A strict-correlation bound on the ground state of three electrons hopping on 5 sites of a square lattice

A finite lattice model has three spin-polarized electrons, at most one per site. The sites are A (1,0), B (2,0), C (0,1), D (1,1), E (2,1):

    A B
  C D E

The Coulomb pair energy 60/r is rounded to w = 60, 42, 30, 27 at squared distances r² = 1, 2, 4, 5. A trap 6r² around D gives the rounded site energies v = A 6, B 12, C 6, D 0, E 6. With n_i counting the particles on site i, the Hamiltonian is Ĥ = T + Σ v_i n_i + W, where W is the total repulsion and T hops with amplitude −t = −5 along the bonds AB, AD, BE, CD, DE. E₀ is its lowest eigenvalue.

Bounds are rounded outwards (lower ones down, upper ones up). Gaps come from the printed numbers.

The pair energies are
   B  C  D  E
A 60 42 60 42
B    27 42 60
C       60 30
D          60

Upper bounds. Without hopping, the best configuration (list of occupied sites) is ACE, with repulsion 42 + 42 + 30 = 114 and site energy 18, so E₀ ≤ 132. A trial vector from diagonalizing 10 states gives E₀ ≤ 127.24, with ⟨n⟩ = A 0.85, B 0.16, C 0.99, D 0.04, E 0.96. Gaps are relative to the 4.76 that hopping gains.

Lower bounds. For any potential u, Ĥ = (T + Σ (v_i + u_i) n_i) + (W − Σ u_i n_i). The first part describes free fermions, and is at least the sum of its lowest filled levels, which are rounded down here. The second is classical, and is at least its minimum over the 10 configurations.
1. Take u = 0. The filled levels sum to −6.85 + 3.60 + 6.00 = 2.75. The classical minimum is 114, at ACE. So E₀ ≥ 116.75 (gap 220%).
2. Take u = −v, which leaves bare hopping. The filled levels sum to −10.68 − 3.32 + 0.00 = −14.00. The classical minimum is 114 + 18 = 132, at ACE. So E₀ ≥ 118.00 (gap 194%).
3. Take the mean field of the trial occupations, Σ_{j≠i} w_ij ⟨n_j⟩, rounded and shifted: u = (23, 66, 0, 104, 6). The filled levels sum to 5.73 + 11.34 + 28.21 = 45.28. The classical minimum is 129 − 170 = −41, at BCD. So E₀ ≥ 4.28 (gap 2583%).
4. Maximize over u, which is Kohn–Sham theory with the strictly correlated functional, and round: u = (33, 35, 0, 46, 33). The filled levels sum to 5.36 + 32.22 + 39.00 = 76.58. The classical minimum is 162 − 114 = 48, at ABD (tied with ACE, BCD and BDE). So E₀ ≥ 124.58 (gap 56%).

Before u is rounded, mixtures of the free ground states and of the classical minima share one density, A 0.84, B 0.16, C 0.99, D 0.16, E 0.84 (uncertified; rounding makes them total 2.99). The determinant of the filled levels is itself a trial state, with energy at most 130.4. The gap of 2.66 has two sources: the trial vector lies 1.43 above step 4's sum of levels and 1.23 above its classical minimum. Eight of the vector's likeliest configurations are
configuration | repulsion W | Σu | W − Σu above its minimum | probability
ACE | 42 + 42 + 30 = 114 | 66 | 0 | 0.803
BCE | 27 + 60 + 30 = 117 | 68 | 1 | 0.127
ABC | 60 + 42 + 27 = 129 | 68 | 13 | 0.029
CDE | 60 + 30 + 60 = 150 | 79 | 23 | 0.015
ADE | 60 + 42 + 60 = 162 | 112 | 2 | 0.011
ACD | 42 + 60 + 60 = 162 | 79 | 35 | 0.010
BDE | 42 + 60 + 60 = 162 | 114 | 0 | 0.0019
BCD | 27 + 42 + 60 = 129 | 81 | 0 | 0.0017

Changing the hopping, with u optimized anew and each gap relative to that hopping's gain:
t | E₀ ≥, with u = 0 | E₀ ≥, best u | E₀ ≤ | gap
1 | 125.3 | 131.476 | 131.764 | 122%
3 | 121.6 | 128.48 | 130.06 | 81%
5 | 116.7 | 124.58 | 127.24 | 56%
10 | 103.3 | 113.68 | 117.82 | 29%
30 | 47.8 | 64.23 | 69.33 | 8.1%
100 | −147.9 | −126.50 | −121.78 | 1.9%